A sum of squares for a Heisenberg magnet on a 3 × 3 grid

Site i has spin sᵢ and spin vector Sᵢ (ħ = 1). Enclose the lowest eigenvalue E₀ of
  (a) H = S₁·S₂ + 2S₁·S₄ + S₂·S₃ + S₂·S₅ + 3S₃·S₆ + S₄·S₅ + 3S₄·S₇ + S₅·S₆ + S₅·S₈ + 2S₆·S₉ + S₇·S₈ + S₈·S₉, with all spins 1/2
  (b) H = 2S₁·S₂ + 2S₁·S₄ + 2S₂·S₃ + S₂·S₅ + 2S₃·S₆ + S₄·S₅ + 2S₄·S₇ + S₅·S₆ + S₅·S₈ + 2S₆·S₉ + 2S₇·S₈ + 2S₈·S₉, with all spins 1/2

Bounds are rounded outwards (lower ones down, upper ones up). Percentages come from the rounded numbers as printed.

(a) The aim is to write the energy as a constant plus squares A†A, whose means cannot be negative. Write [i j] for 4Sᵢ·Sⱼ. For spins ½, [i j]² = 3 − 2[i j] and [i j][j k] + [j k][i j] = 2[i k]. H is unchanged by the site permutation (1 9)(2 8)(3 7)(4 6). Average the ground state over the group that this generates, and write ≃ between operators that then have equal means. Let K = 4H ≃ 2[1 2] + 4[1 4] + 2[2 3] + 2[2 5] + 6[3 6] + 2[4 5], and take
  A₁ = 2[3 5] + [5 6]
    A₁² = 15 − 8[3 5] + 4[3 6] − 2[5 6] ≃ 15 − 8[3 5] + 4[3 6] − 2[4 5]
  A₂ = 11 + 3[3 6] + [5 6] + 2[6 9]
    A₂² = 163 + 48[3 6] + 20[5 6] + 36[6 9] + 6[3 5] + 12[3 9] + 4[5 9] ≃ 163 + 48[3 6] + 20[4 5] + 36[1 4] + 6[3 5] + 12[1 7] + 4[1 5]
  A₃ = 5 − 2[1 7] + [4 7]
    A₃² = 40 − 28[1 7] + 8[4 7] − 4[1 4] ≃ 40 − 28[1 7] + 8[3 6] − 4[1 4]
  A₄ = 5 + [1 2] + [2 3] + [2 5]
    A₄² = 34 + 8[1 2] + 8[2 3] + 8[2 5] + 2[1 3] + 2[1 5] + 2[3 5]
Let W = 10A₁² + 9A₂² + A₃² + 20A₄², and compare it with the energy term by term:
operator | coefficient in W | in 80K
[1 2] | 20·8 = 160 | 160
[1 4] | 9·36 − 4 = 320 | 320
[2 3] | 20·8 = 160 | 160
[2 5] | 20·8 = 160 | 160
[3 6] | 10·4 + 9·48 + 8 = 480 | 480
[4 5] | 10·(−2) + 9·20 = 160 | 160
[3 5] | 10·(−8) + 9·6 + 20·2 = 14 | 0
[1 7] | 9·12 − 28 = 80 | 0
[1 5] | 9·4 + 20·2 = 76 | 0
[1 3] | 20·2 = 40 | 0
1 | 10·15 + 9·163 + 40 + 20·34 = 2337 | 0
So 80K ≃ W − 2337 − 14[3 5] − 80[1 7] − 76[1 5] − 40[1 3]. As ⟨W⟩ ≥ 0 and each bracket is −3 or 1, 4E₀ ≥ (−2337 − 14 − 80 − 76 − 40)/80 = −31.8375.

For an upper bound, take 5a + 4b − 3c + 4d, where a = (1,2)(3,6)(4,7)(5,8), b = (1,4)(2,5)(3,6)(7,8), c = (1,2)(4,7)(5,8)(6,9), d = (2,5)(3,6)(4,7)(8,9) are products of singlets (↑↓ − ↓↑)/√2, with the free spin up. Between two of them, Sᵢ·Sⱼ is −3/4 or 3/4 times the overlap if their bonds link i to j in an odd or even number of steps, and otherwise 0. So
  ⟨a|H|a⟩ = (3/4)(−1 − 3 − 3 − 1) = −6
  ⟨a|b⟩ = 1/4, ⟨a|H|b⟩ = (3/16)(−1 − 2 − 1 − 3 − 1 − 3 − 1 − 1) = −39/16
  ⟨a|c⟩ = −1/2, ⟨a|H|c⟩ = (−3/8)(−1 − 3 − 3 − 1 − 2) = 15/4
  ⟨a|d⟩ = 1/4, ⟨a|H|d⟩ = (3/16)(−1 − 1 − 3 − 3 − 1 − 1) = −15/8
  ⟨b|H|b⟩ = (3/4)(−2 − 1 − 3 − 1) = −21/4
  ⟨b|c⟩ = −1/8, ⟨b|H|c⟩ = (−3/32)(−1 − 2 − 1 − 3 − 1 − 3 − 1 − 2 − 1) = 45/32
  ⟨b|d⟩ = 1/4, ⟨b|H|d⟩ = (3/16)(−2 − 1 − 3 − 3 − 1 − 1) = −33/16
  ⟨c|H|c⟩ = (3/4)(−1 − 3 − 1 − 2) = −21/4
  ⟨c|d⟩ = −1/8, ⟨c|H|d⟩ = (−3/32)(−1 − 1 − 1 − 3 − 3 − 1 − 1 − 2 − 1) = 21/16
  ⟨d|H|d⟩ = (3/4)(−1 − 3 − 3 − 1) = −6
and ⟨H⟩ = [25·(−6) + 40·(−39/16) − 30·(15/4) + 40·(−15/8) + 16·(−21/4) − 24·(45/32) + 32·(−33/16) + 9·(−21/4) − 24·(21/16) + 16·(−6)]/[25 + 40·(1/4) − 30·(−1/2) + 40·(1/4) + 16 − 24·(−1/8) + 32·(1/4) + 9 − 24·(−1/8) + 16] = −69/10 = −6.9.

Hence −7.9594 ≤ E₀ ≤ −6.9, a gap of 15% of the trial energy's depth below the spectrum's mean (at 0). Numerically (uncertified) E₀ ≈ −7.5865, so the upper bound has 65% of the slack.

(b) H is unchanged by the site permutations (1 3 9 7)(2 6 8 4) and (1 3)(4 6)(7 9). Average the ground state over the group that these generate, and write ≃ between operators that then have equal means. Let K = 4H ≃ 16[1 2] + 4[2 5], and take
  A₁ = 7 + [2 3] − 4[3 5] + [3 6]
    A₁² = 103 + 12[2 3] − 88[3 5] + 12[3 6] − 8[2 5] + 2[2 6] − 8[5 6] ≃ 103 + 24[1 2] − 88[1 5] − 16[2 5] + 2[2 4]
  A₂ = 9 + [5 8] + 2[7 8] + 2[8 9]
    A₂² = 108 + 16[5 8] + 28[7 8] + 28[8 9] + 4[5 7] + 4[5 9] + 8[7 9] ≃ 108 + 16[2 5] + 56[1 2] + 8[1 5] + 8[1 3]
Let W = A₁² + 11A₂²:
operator | in W | in 40K
[1 2] | 24 + 11·56 = 640 | 640
[2 5] | −16 + 11·16 = 160 | 160
[1 5] | −88 + 11·8 = 0 | 0
[2 4] | 2 | 0
[1 3] | 11·8 = 88 | 0
1 | 103 + 11·108 = 1291 | 0
So 40K ≃ W − 1291 − 2[2 4] − 88[1 3]. Thus 4E₀ ≥ (−1291 − 2 − 88)/40 = −34.525.

For an upper bound, take −2a + 3b + 3c + 2d, where a = (1,2)(3,6)(4,5)(7,8), b = (1,2)(3,6)(4,7)(8,9), c = (1,4)(2,3)(6,9)(7,8), d = (1,4)(2,3)(5,6)(8,9). So
  ⟨a|H|a⟩ = (3/4)(−2 − 2 − 1 − 2) = −21/4
  ⟨a|b⟩ = −1/4, ⟨a|H|b⟩ = (−3/16)(−2 − 2 − 1 − 2 − 1 − 2 − 2) = 9/4
  ⟨a|c⟩ = −1/8, ⟨a|H|c⟩ = (−3/32)(−2 − 2 − 2 − 1 − 2 − 1 − 1 − 2 − 2) = 45/32
  ⟨a|d⟩ = −1/8, ⟨a|H|d⟩ = (−3/32)(−2 − 2 − 2 − 1 − 2 − 1 − 1 − 2 − 2) = 45/32
  ⟨b|H|b⟩ = (3/4)(−2 − 2 − 2 − 2) = −6
  ⟨b|c⟩ = 1/8, ⟨b|H|c⟩ = (3/32)(−2 − 2 − 2 − 2 − 2 − 2 − 2 − 2) = −3/2
  ⟨b|d⟩ = 1/8, ⟨b|H|d⟩ = (3/32)(−2 − 2 − 2 − 1 − 2 − 1 − 2 − 1 − 2) = −45/32
  ⟨c|H|c⟩ = (3/4)(−2 − 2 − 2 − 2) = −6
  ⟨c|d⟩ = 1/4, ⟨c|H|d⟩ = (3/16)(−2 − 2 − 1 − 1 − 2 − 2 − 2) = −9/4
  ⟨d|H|d⟩ = (3/4)(−2 − 2 − 1 − 2) = −21/4
and ⟨H⟩ = [4·(−21/4) − 12·(9/4) − 12·(45/32) − 8·(45/32) + 9·(−6) + 18·(−3/2) + 12·(−45/32) + 9·(−6) + 12·(−9/4) + 4·(−21/4)]/[4 − 12·(−1/4) − 12·(−1/8) − 8·(−1/8) + 9 + 18·(1/8) + 12·(1/8) + 9 + 12·(1/4) + 4] = −368/51 ≤ −7.2156.

Hence −8.6313 ≤ E₀ ≤ −7.2156, a gap of 20% of the trial energy's depth below the spectrum's mean (at 0). Numerically E₀ ≈ −8.1618, so the upper bound has 67% of the slack.